Quantum Max Cut on a bipartite graph with 5 vertices and 6 edges

On 5 qubits, hᵢⱼ = (1 − SWAPᵢⱼ)/2 projects on a singlet. Bound the top eigenvalue λ of Σ hᵢⱼ over the 6 edges 1–2, 1–4, 2–3, 2–5, 3–4, 4–5.

Bounds are rounded outwards (lower ones down, upper ones up). Percentages come from the printed bounds, and the share of λ that the matching achieves is rounded down.

Any state's score bounds λ from below. A maximum cut, {1,3,5} | {2,4}, takes every edge, and scores 6/2 as a product state. Singlets on the matching 2–5, 3–4 leave 1/4 on the other edges, and score 2 + 4/4 = 3.

From above, a star of d edges has Σh ≤ (d+1)/2, so the positive parts of 2⟨h⟩ − 1 form a fractional matching. Its dual, yᵢ + yⱼ ≥ 1 with y = 1 on {2,4} (0 elsewhere), gives λ ≤ (6 + 2)/2 = 4.

Squares of Hermitian operators are nonnegative, and expand by h² = h and {hᵢⱼ, hᵢₖ} = (hᵢⱼ + hᵢₖ − hⱼₖ)/2. Images are under the 12 symmetries generated by (3 5), (2 4) and (1 3).
  (2 − (h₁₂ + h₂₃ + h₂₅))² = 4 − 2(h₁₂ + h₂₃ + h₂₅) − 0.5(h₁₃ + h₁₅ + h₃₅), weight 1, 2 images
The weighted sum is ≥ 0, with constant 2×4 = 8. Dropping non-edges, each coefficient of −h should reach 2:
  1–2, 1–4, 2–3, 2–5, 3–4, 4–5: 2
So λ ≤ 8/2 = 4.

An eigenstate of total spin 1/2 attains this, so λ = 4 exactly. At level k of a hierarchy, a semidefinite program finds the best sum of squares of degree-k polynomials in Paulis or swaps:
  Pauli level 1 (3 moments): λ ≤ 6.0001, 50% off
  swap level 1 (6 moments): λ ≤ 4.00001, <0.001% off

Total spin 5/2 scores 0. For each lower total spin S, the top eigenvalue, and its bound from swap level 1 with ⟨hS²⟩ = S(S+1)⟨h⟩ imposed:
  S = 3/2, irrep [4,1], dimension 5 − 1 = 4: 2.5; bound 2.501
  S = 1/2, irrep [3,2], dimension 10 − 5 = 5: 4; bound 4.001
Only S = 1/2 has a bound reaching λ.

By the printed squares alone, the matching achieves 3/4 ≥ 75.0% of λ.